Bottom of the lowest band, from local energies, in a rectangular lattice with plane group pm

A particle in the infinite continuum has H = −∇² + V, where

V = −0.4 C₁ − 0.4 C₂ + 0.3 C₃
C₁ = cos y
C₂ = sin y
C₃ = cos x cos y

The coordinates are the phases bᵢ·r of the cell's reciprocal basis, so ∇² = ∂x² + 0.75∂y², with energies in units of ħ²b₁²/2m. Reciprocal vectors G = (h, j) have integer entries, and |G|² = h² + 0.75j². Bound the least energy E₀, which is measured from V's mean.

Bounds are rounded outwards (lower ones down, upper ones up). Percentages come from the printed numbers.

Term by term V ≥ −(0.4×1 + 0.4×1 + 0.3×1) = −1.1, and subdividing the cell proves V ≥ v = −0.807. To improve on E₀ ≥ −0.807, write H = (∇ + ∇S)†·(∇ + ∇S) + ε, with S real and periodic. Here ε = V + ∇²S − |∇S|² is the local energy of exp(−S). The first term is nonnegative and annihilates exp(−S), so min ε ≤ E₀ ≤ max ε (Barta).

Build S from C₁, C₂ and C₃. Each symmetrized wave C below has −∇²C = tC, so its coefficient in ∇Cᵢ·∇Cⱼ is that in CᵢCⱼ times (tᵢ + tⱼ − t)/2.

wave | t | size at most
C₁ | 0.75 | 1
C₂ | 0.75 | 1
C₃ | 1.75 | 1
C₄ = cos x | 1 | 1
C₅ = cos 2y | 3 | 1
C₆ = sin 2y | 3 | 1
C₇ = cos 2x | 4 | 1
C₈ = cos x cos 2y | 4 | 1
C₉ = cos x sin 2y | 4 | 1
C₁₀ = cos 2x cos 2y | 7 | 1

C₁² = 1/2 + (1/2) C₅, so |∇C₁|² = 3/8 − (3/8) C₅
C₁C₂ = (1/2) C₆, so ∇C₁·∇C₂ = −(3/8) C₆
C₁C₃ = (1/2) C₄ + (1/2) C₈, so ∇C₁·∇C₃ = (3/8) C₄ − (3/8) C₈
C₂² = 1/2 − (1/2) C₅, so |∇C₂|² = 3/8 + (3/8) C₅
C₂C₃ = (1/2) C₉, so ∇C₂·∇C₃ = −(3/8) C₉
C₃² = 1/4 + (1/4) C₅ + (1/4) C₇ + (1/4) C₁₀, so |∇C₃|² = 7/16 + (1/16) C₅ − (1/16) C₇ − (7/16) C₁₀

For S = s₁C₁ + s₂C₂ + s₃C₃, ε has mean −0.375 s₁² − 0.375 s₂² − 0.4375 s₃², and its terms include C₁ times −0.4 − 0.75 s₁, C₂ times −0.4 − 0.75 s₂ and C₃ times 0.3 − 1.75 s₃.

The coefficients −8/15, −8/15 and 6/35 would make ∇²S cancel V. Tuned for a term-by-term estimate, S = −0.38 C₁ − 0.37 C₂ + 0.17 C₃ gives
ε = −0.11813125 − 0.115 C₁ − 0.1225 C₂ + 0.0025 C₃ + 0.04845 C₄ + 0.00100625 C₅ + 0.10545 C₆ + 0.00180625 C₇ − 0.04845 C₈ − 0.047175 C₉ + 0.01264375 C₁₀.
The waves add up to at most 0.5050 in size, so E₀ ≥ −0.624.

Tuned for the true minimum, S = −0.28 C₁ − 0.33 C₂ + 0.16 C₃ gives
ε = −0.0814375 − 0.19 C₁ − 0.1525 C₂ + 0.02 C₃ + 0.0336 C₄ − 0.0130375 C₅ + 0.0693 C₆ + 0.0016 C₇ − 0.0336 C₈ − 0.0396 C₉ + 0.0112 C₁₀.
At (π, π/2), ε ≈ −0.298, and subdivision proves −0.305 ≤ ε ≤ 0.26 everywhere.

Since min ε is concave in S, it can be maximized numerically, and then proved by subdivision. The listed waves join S in order of their terms' sizes in the last ε above. The shortfall is measured from the upper end of −0.19184 ≤ E₀ ≤ −0.19183, which Ritz's method and a Schur complement give in 480 fully symmetric functions (the ground state is positive, so it has that symmetry).

waves in S | rounded coefficients of C₁, C₂, C₃ | E₀ ≥ | relative shortfall | time
C₁, C₂ and C₃ | −0.28, −0.33, 0.16 | −0.301 | 57% | 22 ms
+ C₆, C₉ | −0.36, −0.41, 0.17 | −0.267 | 39% | 25 ms
+ C₄, C₅, C₈ | −0.43, −0.42, 0.15 | −0.219 | 14% | 53 ms
+ C₇, C₁₀ | −0.42, −0.42, 0.15 | −0.214 | 12% | 50 ms
+ 10 more from the previous row's ε | −0.48, −0.46, 0.16 | −0.1970 | 2.7% | 0.1 s
+ 20 more from the previous row's ε | −0.48, −0.47, 0.16 | −0.1938 | 1.0% | 0.3 s

Add one wave to C₁, C₂ and C₃ and optimize again, for six of the seven others. C₄ with a rounded coefficient of 0.065 gives E₀ ≥ −0.261 (removing 37% of the shortfall), C₆ with 0.027 gives −0.270 (28%), C₈ with −0.0095 gives −0.296 (4.6%), C₉ with −0.017 gives −0.285 (15%) and C₁₀ with 0.0027 gives −0.296 (4.6%). C₅ removes little or nothing.

Second-order perturbation theory gives −0.4²×(1/2)/0.75 − 0.4²×(1/2)/0.75 − 0.3²×(1/4)/1.75 ≈ −0.2262, which is provably too low, by about 18% of |E₀|.